Bounds on the magnetization curve of the spin-1/2 Heisenberg antiferromagnet on a 1/3-depleted simple cubic lattice, J = (1/3, 1, 1/4)

Spins 1/2 sit on an infinite simple cubic lattice with 1/3 of its sites removed. Its 3D cell has six sites (A1 to A3, B1 to B3), and A2(0,0,−1) is A2 shifted by (0,0,−1) cells. Each cell's twelve bonds form three symmetry classes:
class 1, J₁ = 1/3: A1–A2(0,0,−1), A1–A3(1,0,−1), A2–A3 (making chains)
class 2, J₂ = 1: A1–B1, A1–B3, A2–B1(−1,0,0), A2–B2, A3–B2(−1,−1,0), A3–B3(0,−1,0) (making chains)
class 3, J₃ = 1/4: B1–B2, B1–B3(1,0,0), B2–B3 (making chains)
H = Σ J Sᵢ·Sⱼ − h Σ Sᶻᵢ counts each bond once, with ħ = 1. Bound the ground-state energy per site e at every h ≥ 0, and the field h* at which all spins become polarized.

Decimal bounds and ranges are rounded outwards (lower ends down, upper ends up). Gaps and the trial energy's size come from the rounded bounds.

Let c₁, c₂, c₃ be the mean of ⟨S·S⟩ over each class, and m that of ⟨Sᶻ⟩, which by site letter is m = (1/2)m(A) + (1/2)m(B). Then e = (1/6)c₁ + c₂ + (1/8)c₃ − hm. A piece with total spin T has Tᶻ ≤ T, so any rising line under its levels, plotted against T, is an operator inequality in Tᶻ. Averaged over the piece's symmetry copies, it holds for these means in any state. S₁, S₂, … are a piece's spins as listed, and a sum of spins shares its letter with its quantum number.

The bond A1–A2(0,0,−1) has levels −3/4, 1/4 at T = 0, 1, so c₁ ≥ max[−3/4, 2m(A) − 3/4].
The bond A1–B1 likewise gives c₂ ≥ max[−3/4, m(A) + m(B) − 3/4].
The bond B1–B2 likewise gives c₃ ≥ max[−3/4, 2m(B) − 3/4].
(a) On the two-arm star {A1, B1, B3}, K = S₂+S₃ and T = S₁+K give S₁·K = (1/2)T(T+1) − (1/2)K(K+1) − 3/8. Its lowest level for each T is −1, 1/2 at T = 1/2, 3/2, and Tᶻ averages to m(A) + 2m(B). So
  2c₂ ≥ max[−1, (3/2)m(A) + 3m(B) − 7/4].
(b) On the three-arm star {A1, B1, B3, A2(0,0,−1)}, K = S₂+S₃+S₄ and T = S₁+K give S₁·K = (1/2)T(T+1) − (1/2)K(K+1) − 3/8. Its lowest level for each T is −3/4, −5/4, 3/4 at T = 0, 1, 2, and Tᶻ averages to 2m(A) + 2m(B). So
  c₁ + 2c₂ ≥ max[−5/4, 4m(A) + 4m(B) − 13/4].
(c) On the four-arm star {B1, A1, B2, A2(1,0,0), B3(1,0,0)}, K = S₂+S₃+S₄+S₅ and T = S₁+K give S₁·K = (1/2)T(T+1) − (1/2)K(K+1) − 3/8. Its lowest level for each T is −1, −3/2, 1 at T = 1/2, 3/2, 5/2, and Tᶻ averages to 2m(A) + 3m(B). So
  2c₂ + 2c₃ ≥ max[−3/2, 5m(A) + (15/2)m(B) − 21/4].

Minimizing e under these, with c₁ ≤ 1/4, c₂ ≤ 1/4, c₃ ≤ 1/4, |m(A)| ≤ 1/2 and |m(B)| ≤ 1/2, gives a broken line:
h | optimal c₁, c₂, c₃ | optimal m(A), m(B) | e ≥
0 to 13/12 | −1/4, −1/2, −1/4 | 0, 1/4 | −55/96 − (1/8)h
13/12 to 7/3 | −9/20, −2/5, −7/20 | 3/20, 1/5 | −83/160 − (7/40)h
7/3 to 47/18 | −11/20, −7/20, −3/20 | 1/10, 3/10 | −221/480 − (1/5)h
above 47/18 | 1/4, 1/4, 1/4 | 1/2, 1/2 | 31/96 − (1/2)h
As e is concave in h, and its slope is at least −1/2, only the corners need proof, each by a positive combination of the inequalities:
  h = 0: e = (13/24)c₂ + (1/6)(c₁ + 2c₂) + (1/8)(c₂ + c₃) ≥ −13/48 − 5/24 − 3/32 = −55/96
  h = 13/12: e = (13/24)(c₂ − m(A) − m(B)) + (1/6)(c₁ + 2c₂) + (1/8)(c₂ + c₃) ≥ −13/32 − 5/24 − 3/32 = −17/24
  h = 7/3: e = (1/8)(c₁ − 2m(A)) + (11/12)(c₂ − m(A) − m(B)) + (1/8)(c₃ − 2m(B)) + (1/24)(c₁ + 2c₂) ≥ −3/32 − 11/16 − 3/32 − 5/96 = −89/96
  h = 47/18: e = (1/6)(c₁ − 2m(A)) + (8/9)(c₂ − m(A) − m(B)) + (1/8)(c₃ − 2m(B)) + (1/36)(4c₂ − 3m(A) − 6m(B)) ≥ −1/8 − 2/3 − 3/32 − 7/72 = −283/288

Trial states give upper bounds. In the cone state the spins have azimuth 0° at A1, 180° at A2, 0° at A3, 180° at B1, 0° at B2, 180° at B3, advancing by 180°, 0° and 0° per cell along the axes, and one polar angle θ. So e ≤ −(31/96) sin²θ + (31/96) cos²θ − (1/2)h cos θ, which is least at cos θ = (12/31)h, up to 1.
State 1 has all spins up: c₁ = 1/4, c₂ = 1/4, c₃ = 1/4 and m = 1/2, so e ≤ 31/96 − (1/2)h.

The pieces are added one at a time below. Gaps are relative to 0.322, the size of the trial energy at h = 0. The last column is what the inequalities allow once e is at most the trial energy, before that is rounded.
h | e ≥ from bonds | with (a) | with (b) | with (c) | e ≤ | gap | m over its saturated value
0 | −0.969 | −0.719 | −0.636 | −0.573 | −0.322 (cone) | 78% | ≤ 0.51
0.5 | −0.969 | −0.719 | −0.698 | −0.636 | −0.347 (cone) | 90% | ≤ 0.61
1 | −0.969 | −0.782 | −0.761 | −0.698 | −0.419 (cone) | 87% | ≤ 0.70
1.5 | −0.969 | −0.844 | −0.823 | −0.782 | −0.540 (cone) | 75% | ≤ 0.80
2 | −0.969 | −0.907 | −0.886 | −0.869 | −0.710 (cone) | 49% | 0.13 to 0.90
2.5 | −0.969 | −0.969 | −0.961 | −0.961 | −0.927 (cone) | 11% | 0.30 to 0.99

Above h = 47/18 the lower bound equals the polarized state's energy, so h* ≤ 47/18. The cone is lower than that state up to h = 31/12. So 2.583 ≤ h* ≤ 2.612.